Exactly solvable pieces for the spin-1 Heisenberg model on the centred pyrochlore lattice, J = (1, 2/3)

Spins 1 sit on the infinite centred pyrochlore lattice (an extra site inside every tetrahedron). Its 3D cell has six sites (A1 to A4, B1, B2), and A2(0,1,0) is A2 shifted by (0,1,0) cells. Each cell's 20 bonds form two symmetry classes:
class 1, J₁ = 1: A1–A2, A1–A2(0,1,0), A1–A3, A1–A3(1,0,0), A1–A4, A1–A4(0,0,−1), A2–A3, A2–A3(1,−1,0), A2–A4, A2–A4(0,−1,−1), A3–A4, A3–A4(−1,0,−1) (making a connected net)
class 2, J₂ = 2/3: A1–B1, A1–B2, A2–B1(0,−1,0), A2–B2, A3–B1(−1,0,0), A3–B2, A4–B1(0,0,1), A4–B2 (spokes, making a connected net)
H = Σ J Sᵢ·Sⱼ counts each bond once, with ħ = 1. Bound the ground-state energy per site, e.

Decimal bounds are rounded outwards (lower ones down, upper ones up). Gaps and percentages come from the printed numbers.

Let cₖ be the mean of ⟨S·S⟩ over class k. The classes have 2 and 4/3 bonds per site, so e = 2c₁ + (8/9)c₂. An operator inequality on a small piece, averaged over its symmetry copies, constrains c₁ and c₂ in any state. Minimizing e under such constraints gives a lower bound. A piece's sites are numbered as listed, and a sum of spins shares its letter with its quantum number.

Single bonds allow −2 ≤ c₁, c₂ ≤ 1, so e ≥ −52/9, with the optimum c = (−2, −2).

Stars.
(a) On the four-arm star {B1, A1, A2(0,1,0), A3(1,0,0), A4(0,0,−1)}, K = S₂+S₃+S₄+S₅ and T = S₁+K give S₁·K = (1/2)T(T+1) − (1/2)K(K+1) − 1, with minimum −5 at (K, T) = (4, 3) (next −4 at (3, 2), then −3 at (2, 1)). Its four bonds of class 2 give 4c₂ ≥ −5, which the last optimum's −8 violates.
(b) On the eight-arm star {A1, A2, A3, A4, B1, B2, A2(0,1,0), A3(1,0,0), A4(0,0,−1)}, K = S₂+…+S₉ and T = S₁+K give S₁·K = (1/2)T(T+1) − (1/2)K(K+1) − 1, with minimum −9 at (K, T) = (8, 7) (next −8 at (7, 6), then −7 at (6, 5)). Its bonds 1–2, 1–3, 1–4, 1–7, 1–8, 1–9 (class 1) and 1–5, 1–6 (class 2) give 6c₁ + 2c₂ ≥ −9, which the last optimum's −16 violates.
By (a) and (b), e = (1/18)(4c₂) + (1/3)(6c₁ + 2c₂) ≥ −5/18 − 3 = −59/18, now at c = (−13/12, −5/4).

Simplices.
(c) On the tetrahedron {A1, A2, A3, A4}, T = S₁+S₂+S₃+S₄ gives S₁·S₂ + S₁·S₃ + S₁·S₄ + S₂·S₃ + S₂·S₄ + S₃·S₄ = (1/2)T(T+1) − 4, with minimum −4 at T = 0 (next −3 at 1, then −1 at 2). Its six bonds of class 1 give 6c₁ ≥ −4, which the last optimum's −13/2 violates.
(d) On the 5-site simplex {A1, A2, A3, A4, B2}, T = S₁+…+S₅ gives (the sum of all pairs' products among S₁, S₂, S₃, S₄, S₅) = (1/2)T(T+1) − 5, with minimum −5 at T = 0 (next −4 at 1, then −2 at 2). Its bonds 1–2, 1–3, 1–4, 2–3, 2–4, 3–4 (class 1) and 1–5, 2–5, 3–5, 4–5 (class 2) give 6c₁ + 4c₂ ≥ −5, which the last optimum's −23/2 violates.
By (c) and (d), e = (1/9)(6c₁) + (2/9)(6c₁ + 4c₂) ≥ −4/9 − 10/9 = −14/9, now at c = (−2/3, −1/4).

Complete multipartite pieces gain nothing, as c = (−2/3, −1/4) still satisfies all 3 inequalities kept for these pieces, which aren't listed here.

Pieces with weighted inner bonds.
(e) On the 7-site piece {A1, A2, A3, A4, A2(0,1,0), A3(1,0,0), A4(0,0,−1)}, K = S₂+S₃+S₄, L = S₅+S₆+S₇, M = K+L and T = S₁+M give 2S₁·M + S₅·S₆ + S₅·S₇ + S₆·S₇ + S₂·S₃ + S₂·S₄ + S₃·S₄ = T(T+1) − M(M+1) + (1/2)L(L+1) + (1/2)K(K+1) − 8, with minimum −10 at (K, L, M, T) = (1, 1, 2, 1), (1, 2, 3, 2) and (2, 2, 4, 3) (next −9), up to swapping like groups of sites. Its twelve bonds of class 1, counted with their weights, give 18c₁ ≥ −10, which the last optimum's −12 violates.
(f) On the 9-site piece {A1, A2, A3, A4, B2, B1, A2(0,1,0), A3(1,0,0), A4(0,0,−1)}, K = S₂+S₃+S₄+S₅, L = S₆+S₇+S₈+S₉, M = K+L and T = S₁+M give 2S₁·M + S₆·S₇ + S₆·S₈ + S₆·S₉ + S₇·S₈ + S₇·S₉ + S₈·S₉ + S₂·S₃ + S₂·S₄ + S₂·S₅ + S₃·S₄ + S₃·S₅ + S₄·S₅ = T(T+1) − M(M+1) + (1/2)L(L+1) + (1/2)K(K+1) − 10, with minimum −12 at (K, L, M, T) = (1, 1, 2, 1), (1, 2, 3, 2) and (2, 2, 4, 3) (next −11), up to swapping like groups of sites. Its twelve class-1 and eight class-2 bonds, counted with their weights, give 18c₁ + 10c₂ ≥ −12, which the last optimum's −29/2 violates.
By (e) and (f), e = (1/45)(18c₁) + (4/45)(18c₁ + 10c₂) ≥ −2/9 − 16/15 = −58/45, now at c = (−5/9, −1/5).

Trial states give upper bounds.
Point the spins in a plane, with A1 at 0°, A2 at 150°, A3 at 270°, A4 at 150°, B1 at 210°, B2 at 0°, and turn them by 0°, 0° and 90° per cell along the three axes. Then c₁ = (1/12)cos 0° + (1/12)cos 60° + (1/4)cos 90° + (1/4)cos 120° + (1/3)cos 150° and c₂ = (1/8)cos 0° + (1/4)cos 60° + (1/8)cos 90° + (1/2)cos 150°, so e ≤ −0.7400.
Put A3 and A4 down and A1, A2, B1 and B2 up in every cell. Then 8 of 12 and 4 of 8 bonds are antiparallel, so c = (−1/3, 0) and e ≤ −2/3 < −0.6666.
On each antiparallel bond, with i up and j down, now apply exp(−2iθ SˣᵢSʸⱼ), and write s = sin θ, u = cos θ. These gates commute, and a partner of spin S shortens a site's mean spin by u^(2S). Summing 2S over a site's partners gives m = 8 (A1, A2), 12 (A3, A4) and 4 (B1, B2). With g = uᵐ⁻¹, a gated bond's ⟨S·S⟩ is multiplied by gᵢgⱼ + s(gᵢ + gⱼ), and any other's by u^(2S) for each partner that its ends don't share:
  c₁ = (1/6)u⁸ + (1/6)u¹² − (2/3)u¹⁸ − (2/3)su⁷ − (2/3)su¹¹
  c₂ = (1/2)u⁴ − (1/2)u¹⁴ − (1/2)su³ − (1/2)su¹¹
At s = 0.15, c ≈ (−0.4262, −0.0873) and e ≤ −0.9300.
Or isolate the two-arm star {A1, B1, B2} and the triangle {A2, A3, A4}, repeated in every cell. Rotation-averaged ground states make all other bonds vanish. On {A1, B1, B2}, K = S₂+S₃ and T = S₁+K give (2/3)S₁·K = (1/3)T(T+1) − (1/3)K(K+1) − 2/3, with minimum −2 at (K, T) = (2, 1). On {A2, A3, A4}, T = S₁+S₂+S₃ gives S₁·S₂ + S₁·S₃ + S₂·S₃ = (1/2)T(T+1) − 3, with minimum −3 at T = 0. So e ≤ (−2 − 3)/6 = −5/6 < −0.8333.

Each row keeps the pieces above it, except in the last column. Gaps run from the exact fractions above to the −0.9300 of the gated state, relative to its magnitude.
pieces added | inequalities kept for these pieces (the strongest for each left side) | e ≥ | gap | e ≥ from these and single bonds
single bonds | 4 | −5.7778 | 521% | −5.7778
stars | 6 | −3.2778 | 252% | −3.2778
simplices | 4 | −1.5556 | 67% | −1.5556
complete multipartite pieces | 3 | −1.5556 | 67% | −3.8889
pieces with weighted inner bonds | 89 | −1.2889 | 39% | −1.2889
The last column also rests on:
  4c₁ ≥ −6, from equal weights on the square {A1, A2, A3, A4} (opposite corners first)
  4c₁ + 2c₂ ≥ −8, from equal weights on the complete bipartite graph of 2 + 3 sites {A1, A2, A3, A4, B2}
  for complete multipartite pieces, e = (1/18)(4c₁) + (4/9)(4c₁ + 2c₂) ≥ −1/3 − 32/9 = −35/9
Of the inequalities kept in all rows together, 94 aren't printed above, as no bound in the table needs them.

So −1.2889 ≤ e ≤ −0.9300. The gated state leaves slack 2.3284 in (e) and 3.4554 in (f). Multiplied by 1/45 and 4/45, that is 14% and 86% of the gap of 0.3589. With e ≤ −0.9300, single bonds and the lettered inequalities force −0.556 ≤ c₁ ≤ 0.091; −1.250 ≤ c₂ ≤ 0.204.

Varying J₂ alone also uses:
  6c₁ + 8c₂ ≥ −7, from weights 2 (1–2, 1–3, 1–4, 1–5) and 1 (2–3, 2–4, 2–5, 3–4, 3–5, 4–5) on the 5-site simplex {B1, A1, A2(0,1,0), A3(1,0,0), A4(0,0,−1)}
The bound is then a broken line:
J₂ | optimal c | e ≥
0 to 5/6 | (−5/9, −1/5) | −10/9 − (4/15)J₂
5/6 to 2 | (−13/42, −9/14) | −13/21 − (6/7)J₂